Weighted cluster bounds for the ionic Hubbard model on the edge-centred cubic lattice at n = 1

Spin-½ electrons move on an infinite three-dimensional lattice with sites A, B, C and D in each cell. Each cell's bonds, with the far end's cell offset in brackets, are A–B, A–C, A–D, B–A(1,0,0), C–A(0,1,0), D–A(0,0,1). Coordination numbers are 6 for A, and 2 for B, C and D.

  H = −Σ_bonds t T_ij + Σ_sites [(U/2) q_i² + ε q_i],

with T_ij = Σ_σ (c†_iσ c_jσ + h.c.) and q_i = n_i − 1. Here t = 1 and U = 16; ε = −3 on A; ε = 3 on B, C and D. There is n = 1 electron per site, and e is the ground-state energy per site. How well do clusters of 2 to 9 sites, and stars, bound e from below?

Bounds are rounded outwards (lower ones down, upper ones up), and levels are rounded down unless marked “about”. Unless stated otherwise, gaps and percentages come from the printed numbers.

Single bonds. Sharing each site's terms equally among its bonds writes H − μ Σ q_i, with μ = 6, as a sum of two-site operators h.
  6 per cell (1 = A, 2 = B): h = −T_12 + (4/3) q_1² + 4 q_2² − 1.5(q_1 + q_2). Its covalent and even ionic singlets form [[0, −2], [−2, 16/3]]. With N = 0 to 4 electrons the lowest levels are 25/3, 2.5, −2/3, −0.5 and 7/3.
A cell has ⟨Σ q_i⟩ = 0, so e ≥ 6 × (−0.6667)/4 ≥ −1.0001.

Stars. Give each site its own terms and half of each of its bonds. Its neighbours then enter through a single orbital 2, with hopping ½√(Σt²).
  A: Σt² = 6 × 1², so h = −√1.5 T_12 + 8 q_1² − 3 q_1, with lowest levels 11, 5.5 − 0.5√127 ≥ −0.1348, −0.7744, 2.5 − 0.5√31 ≥ −0.2839 and 5 for N = 0 to 4.
  B, C and D: Σt² = 2 × 1², so h = −√0.5 T_12 + 8 q_1² + 3 q_1, with lowest levels 5, 2.5 − 1.5√3 ≥ −0.0981, −0.2782, 5.5 − 0.5√123 ≥ −0.0453 and 11 for N = 0 to 4.
So e ≥ [−0.7744 + 3 × (−0.2782)]/4 ≥ −0.4023.

Upper bounds come from trial states. Uncorrelated sites, filled at random so as to minimize just the on-site terms, have energy 0. A Hartree–Fock state (local spins up to 0.49, a net spin of 0.25 per site) gives e ≤ −0.2111. Separate rods holding 5/6 of the bonds, in matrix-product states of bond dimension 120, give e ≤ −0.2060. A gap is the distance from a lower bound to −0.2111, relative to the energy 0.2111 gained over the uncorrelated sites.

Anderson's clusters. Averaging a ground state over the lattice's symmetries keeps its energy and gives equivalent terms equal means. The equivalent sites are B ~ C ~ D. So if a cluster operator h has the same total coefficient, for each type of term, as one cell of H − μ Σ q_i, then 4e = ⟨h⟩, which is at least the lowest level λ of h over all sectors of particle number and Sᶻ. Each bound has its own best μ, and a cluster's means refer to a mixture of the lowest states of h with the right density. The table gives the lower bound on e when each total is shared equally, and when the shares are optimized. Sites are named by position, so B100 is site B of cell (1,0,0).
row | sites | shape | bonds | largest sector | equal weights | optimized | gap | seconds
(a) | A000 B000 C000 | path | 2 | 9 | −0.6453 | −0.6453 | 206% | <0.1
(b) | A000 B000 A100 | path | 2 | 9 | −0.4810 | −0.4810 | 128% | <0.1
(c) | A000 B000 C000 D000 | star | 3 | 36 | −0.5254 | −0.5254 | 149% | <0.1
(d) | A000 B000 C000 A010 | path | 3 | 36 | −0.5659 | −0.4600 | 118% | 0.1
(e) | B010 C100 A110 B110 C110 | star | 4 | 100 | −0.4164 | −0.4164 | 97% | <0.1
(f) | A000 B000 C000 A010 A100 | path | 4 | 100 | −0.4451 | −0.4248 | 101% | 0.1
(g) | B011 C101 D110 A111 B111 C111 | star | 5 | 400 | −0.3480 | −0.3480 | 65% | 0.2
(h) | A000 B000 C000 D000 A001 A010 | tree | 5 | 400 | −0.4882 | −0.3888 | 84% | 0.4
(i) | B011 C101 D110 A111 B111 C111 D111 | star | 6 | 1225 | −0.3010 | −0.3010 | 43% | 0.5
(j) | A000 B000 C000 A010 B010 A100 C100 A110 | 8-ring | 8 | 4900 | −0.3925 | −0.3925 | 86% | 2
(k) | A011 B011 C101 D110 A111 B111 C111 D111 | tree | 7 | 4900 | −0.4238 | −0.2832 | 34% | 5
(l) | A011 B011 C101 D110 A111 B111 C111 D111 A211 | tree | 8 | 15876 | −0.4366 | −0.2750 | 30% | 34
With equal weights (c), (d), (h), (j), (k) and (l) each lose to some smaller cluster. Optimized, (k) with 8 sites beats every equal-weight row. At equal size, optimized (k) beats (j) despite having fewer bonds.

Number the sites as listed, from 1. Row (d) has bonds 12 13 34. Its optimized weights, at μ = 2.91, round to
  h = −0.61 T_12 − 2.93 T_13 − 2.46 T_34 + 5.95 q_1² + 2.05 q_4² + 1.02 q_2² + 22.98 q_3² − 3.86 q_1 − 2.05 q_4 − 0.78 q_2 + 1.05 q_3.
With 0, 1, 2, … electrons the lowest levels are about 37.64, 14.73, 4.29, 0.10, −1.840, −1.839, −1.53, 1.70, 26.36. The proved minimum gives e ≥ −1.8399/4 ≥ −0.4600.

Row (f) has bonds 12 13 25 34. Its optimized weights, at μ = 3, round to
  h = −3.59(T_12 + T_13)/2 − 2.41(T_25 + T_34)/2 + 6.11 q_1² + 1.89(q_4² + q_5²)/2 + 24(q_2² + q_3²)/2 − 4.23 q_1 − 1.77(q_4 + q_5)/2.
The levels are about 38.00, 24.08, 11.58, 2.30, 0.17, −1.699, −1.699, −1.32, 1.13, 13.29, 26.00. The proved minimum gives e ≥ −1.6993/4 ≥ −0.4249. A separate certificate, not shown, has less rounded coefficients, and its own minimum over all particle numbers gives −0.4248.

Row (h) has bonds 12 13 14 36 45. Its optimized weights, at μ = 1.84, round to
  h = −0.72 T_12 − 3.48(T_13 + T_14)/2 − 1.8(T_36 + T_45)/2 + 7.66 q_1² + 0.34(q_5² + q_6²)/2 + 0.8 q_2² + 23.2(q_3² + q_4²)/2 − 4.35 q_1 − 0.49(q_5 + q_6)/2 − 0.28 q_2 + 3.76(q_3 + q_4)/2.
The levels are about 33.36, 19.73, 9.18, 0.68, −0.47, −1.05, −1.555, −1.554, −1.43, −0.93, 2.97, 16.54, 30.64. The proved minimum gives e ≥ −1.5553/4 ≥ −0.3889. A separate certificate with less rounded coefficients gives −0.3888.

Row (k) has bonds 12 25 35 45 56 57 58. In its certificate, at μ = −1.8, h is the sum over rows of the coefficient times the average of the operators.
operators | equal share | mean at equal shares (uncertified) | optimized coefficient, rounded
T_ij, total −6:
  T_12 | 1/7 | 0.84 | −0.64
  T_25 | 1/7 | 0.35 | −1.51
  T_35, T_45, T_56, T_57, T_58 | 5/7 | 0.49 | −3.85
q_i² on A, total 8:
  q_1² | 1/2 | 0.06 | −0.07
  q_5² | 1/2 | 0.16 | 8.07
q_i² on B, C and D, total 24:
  q_2² | 1/6 | 0.08 | 13.4
  q_3², q_4², q_6², q_7², q_8² | 5/6 | 0.03 | 10.6
q_i on A, total −1.2:
  q_1 | 1/2 | 0.04 | −0.02
  q_5 | 1/2 | 0.09 | −1.18
q_i on B, C and D, total 14.4:
  q_2 | 1/6 | −0.04 | 4.7
  q_3, q_4, q_6, q_7, q_8 | 5/6 | −0.02 | 9.7
The levels are about 18.80, 8.10, 0.02, −0.79, −0.89, −0.99, −1.08, −1.131, −1.133, −1.136, 2.53, 6.47, 10.43, 14.38, 18.97, 26.87, 45.20. The proved minimum gives e ≥ −1.1357/4 ≥ −0.2840. A separate certificate with less rounded coefficients gives −0.2832. Equal weights let ⟨T_12⟩ exceed ⟨T_25⟩ by 0.49, and the optimum brings both to about 0.38.

Reweighting (k) gains 0.1406, or 66% of its gap at equal weights. By the unrounded bounds of separate runs, reweighting only q_i² gives 75% of that gain, only q_i gives 17% and only T_ij gives 12%. Reweighting all but q_i² gives 30%, all but q_i gives 97% and all but T_ij gives 79%.

The gap 0.0721 of (k) splits among the terms of H by the difference of their uncertified means:
term | coefficient per site | mean in the bound | in the best trial state | part of the gap
T_ij | −1.5 | 0.3754 | 0.2738 | 0.1524
q_i² on A | 2 | 0.0915 | 0.0641 | −0.0548
q_i² on B, C and D | 6 | 0.0274 | 0.0217 | −0.0342
q_i on A | −0.75 | 0.0450 | 0.0392 | 0.0044
q_i on B, C and D | 2.25 | −0.0150 | −0.0131 | 0.0043

Result: −0.2750 ≤ e ≤ −0.2111, a gap of 30%. The lower bound comes from row (l), by a separate certificate that is not shown.